Effective mass along ∇x from the ground state's density, in a hexagonal lattice with plane group p31m

In the infinite continuum, H = −∇² + (∇²√ρ)/√ρ has ground state √ρ, where

ρ = 1 − 0.1 C₁ − 0.1 C₂ + 0.04 C₃
C₁ = cos(2x − y) + cos(x − 2y) + cos(x + y)
C₂ = cos 2x + cos 2y + cos(2x − 2y)
C₃ = sin(3x − 2y) + sin(3x − y) − sin(2x − 3y) − sin(2x + y) − sin(x − 3y) − sin(x + 2y)

The coordinates are the phases of the reciprocal basis vectors, in which ∇² = ∂x² + ∂x∂y + ∂y². For small k along ∇x the lowest band is φ|k|². Bound φ = m/m*, which is also a mean-field condensate's superfluid fraction at this density.

Bounds are rounded outwards (lower ones down, upper ones up). Percentages come from the printed numbers.

For periodic u, the state √ρ exp(iκ(x + u)) has energy κ²J, where J = ⟨ρ|∇(x + u)|²⟩ is a mean over the cell. The best u is exact to order κ², so φ = min J. Subdividing the cell proves 0.39 ≤ ρ ≤ 1.37, so φ ≥ 0.39. By Cauchy–Schwarz, any conserved current also gives a lower bound. A uniform one gives φ ≥ 1/⟨1/ρ⟩ ≥ 0.95. At fixed x, ρ averages to 1 − 0.1 cos 2x, so the best u(x) gives the harmonic mean of that, φ ≤ 0.995.

Any u has a residual r = ∇·ρ∇(x + u), and correcting it would lower J by exactly ⟨r (−∇·ρ∇)⁻¹ r⟩. Replacing ρ there by its extremes puts the minimum between J − R/0.39 and J − R/1.37, where R = ⟨r (−∇²)⁻¹ r⟩. These 31 waves are needed, with −∇²f = tf:

wave | t | mean square
f₁ = sin(2x − y) + sin(x + y) | 3 | 1
f₂ = sin 2x | 4 | 1/2
f₃ = sin 2y + sin(2x − 2y) | 4 | 1
f₄ = cos(3x − y) − cos(2x + y) | 7 | 1
f₅ = cos(3x − 2y) − cos(x + 2y) | 7 | 1
f₆ = cos(2x − 3y) − cos(x − 3y) | 7 | 1
f₇ = sin x | 1 | 1/2
f₈ = cos y − cos(x − y) | 1 | 1
f₉ = sin y + sin(x − y) | 1 | 1
f₁₀ = sin(3x − y) + sin(2x + y) | 7 | 1
f₁₁ = sin(3x − 2y) + sin(x + 2y) | 7 | 1
f₁₂ = sin(2x − 3y) − sin(x − 3y) | 7 | 1
f₁₃ = sin 3x | 9 | 1/2
f₁₄ = cos 3y − cos(3x − 3y) | 9 | 1
f₁₅ = sin 3y + sin(3x − 3y) | 9 | 1
f₁₆ = sin(4x − 2y) + sin(2x + 2y) | 12 | 1
f₁₇ = cos(4x − y) − cos(3x + y) | 13 | 1
f₁₈ = sin(4x − y) + sin(3x + y) | 13 | 1
f₁₉ = cos(4x − 3y) − cos(x + 3y) | 13 | 1
f₂₀ = sin(4x − 3y) + sin(x + 3y) | 13 | 1
f₂₁ = cos(3x − 4y) − cos(x − 4y) | 13 | 1
f₂₂ = sin(3x − 4y) − sin(x − 4y) | 13 | 1
f₂₃ = sin 4x | 16 | 1/2
f₂₄ = cos 4y − cos(4x − 4y) | 16 | 1
f₂₅ = sin 4y + sin(4x − 4y) | 16 | 1
f₂₆ = cos(5x − 2y) − cos(3x + 2y) | 19 | 1
f₂₇ = cos(5x − 3y) − cos(2x + 3y) | 19 | 1
f₂₈ = cos(3x − 5y) − cos(2x − 5y) | 19 | 1
f₂₉ = cos(5x − y) − cos(4x + y) | 21 | 1
f₃₀ = cos(5x − 4y) − cos(x + 4y) | 21 | 1
f₃₁ = cos(4x − 5y) − cos(x − 5y) | 21 | 1

∇x·∇C₁ = −1.5 f₁, ∇x·∇C₂ = −2 f₂ − f₃ and ∇x·∇C₃ = 2.5 f₄ + 2 f₅ − 0.5 f₆. So u = 0 has r = 0.15 f₁ + 0.2 f₂ + 0.1 f₃ + 0.1 f₄ + 0.08 f₅ − 0.02 f₆ and R = 0.15²×1/3 + 0.2²×(1/2)/4 + 0.1²×1/4 + 0.1²×1/7 + 0.08²×1/7 + 0.02²×1/7 ≈ 0.01740, giving 0.955 ≤ φ ≤ 0.988. Next vary u in f₁, f₂ and f₃.

−∇·(C₁∇f₁) = (3/4) f₁ + (9/2) f₁₃ + (9/4) f₁₅ + 3 f₁₆
−∇·(C₂∇f₁) = (3/2) f₁₀ + (3/2) f₁₂ + 3 f₁₈ + 3 f₂₀
−∇·(C₃∇f₁) = (3/4) f₅ + (3/4) f₆ + (3/4) f₈ − (9/4) f₁₇ + (9/4) f₂₁ − 3 f₂₄ − (15/4) f₂₆ − (15/4) f₂₇
−∇·(C₁∇f₂) = (1/2) f₉ + 2 f₁₁ + (7/2) f₁₈
−∇·(C₂∇f₂) = f₃ + 3 f₁₆ + 4 f₂₃
−∇·(C₃∇f₂) = (1/2) f₈ − (3/2) f₁₄ + (5/2) f₁₉ − 4 f₂₆ − (9/2) f₂₉
−∇·(C₁∇f₃) = f₇ − (1/2) f₉ + 2 f₁₀ − 2 f₁₂ + (7/2) f₂₀ + (7/2) f₂₂
−∇·(C₂∇f₃) = 2 f₂ − f₃ + 3 f₁₆ + 4 f₂₅
−∇·(C₃∇f₃) = (1/2) f₈ − (3/2) f₁₄ + (5/2) f₁₇ + (5/2) f₂₁ − 4 f₂₇ + 4 f₂₈ − (9/2) f₃₀ + (9/2) f₃₁

With coefficients c₁, c₂ and c₃, J = 1 − 0.3 c₁ − 0.2 c₂ − 0.2 c₃ + 2.925 c₁² + 2 c₂² − 0.2 c₂c₃ + 4.1 c₃². Near its minimum, u = 0.051 f₁ + 0.051 f₂ + 0.026 f₃ has J ≈ 0.98462 and
r = 0.000825 f₁ + 0.0012 f₂ − 0.0015 f₃ + 0.1 f₄ + 0.07847 f₅ − 0.02153 f₆ + 0.0026 f₇ − 0.00307 f₈ + 0.00125 f₉ + 0.01285 f₁₀ + 0.0102 f₁₁ + 0.00245 f₁₂ + 0.02295 f₁₃ + 0.00462 f₁₄ + 0.011475 f₁₅ + 0.0384 f₁₆ + 0.00199 f₁₇ + 0.03315 f₁₈ − 0.0051 f₁₉ + 0.0244 f₂₀ − 0.00719 f₂₁ + 0.0091 f₂₂ + 0.0204 f₂₃ + 0.00612 f₂₄ + 0.0104 f₂₅ + 0.01581 f₂₆ + 0.01181 f₂₇ − 0.00416 f₂₈ + 0.00918 f₂₉ + 0.00468 f₃₀ − 0.00468 f₃₁.
Then R ≈ 0.00279 (its largest parts being 51% from f₄, 32% from f₅ and 4.4% from f₁₆), so 0.9774 ≤ φ ≤ 0.9826. The best u has the symmetry of ∇x·∇ρ, and all such waves up to a cutoff give:

symmetrized waves in u | J ≤ | φ ≥ | φ ≤ | width/(1 − φ) | time
14 with t ≤ 7 | 0.98224 | 0.98106 | 0.98190 | 4.6% | 1 ms
34 with t ≤ 19 | 0.981757 | 0.981619 | 0.981718 | 0.54% | 1 ms
78 with t ≤ 43 | 0.9816972 | 0.9816951 | 0.9816966 | 0.0082% | 2 ms
175 with t ≤ 97 | 0.98169618 | 0.98169615 | 0.98169617 | 0.00011% | 3 ms

So 1.01864510 ≤ m*/m ≤ 1.01864513. Second order in ρ − 1 gives 1 − 0.01740, which is provably too high, by about 4.9% of 1 − φ.

Changing the modulation gives:

ρ | second order | certified φ
1 − 0.05 C₁ − 0.05 C₂ + 0.02 C₃ | 0.9957 | [0.9955, 0.9956]
1 − 0.1 C₂ + 0.04 C₃ | 0.9901 | [0.9897, 0.9898]
1 − 0.1 C₁ + 0.04 C₃ | 0.9901 | [0.9898, 0.9899]
1 − 0.1 C₁ − 0.1 C₂ | 0.9850 | [0.9841, 0.9842]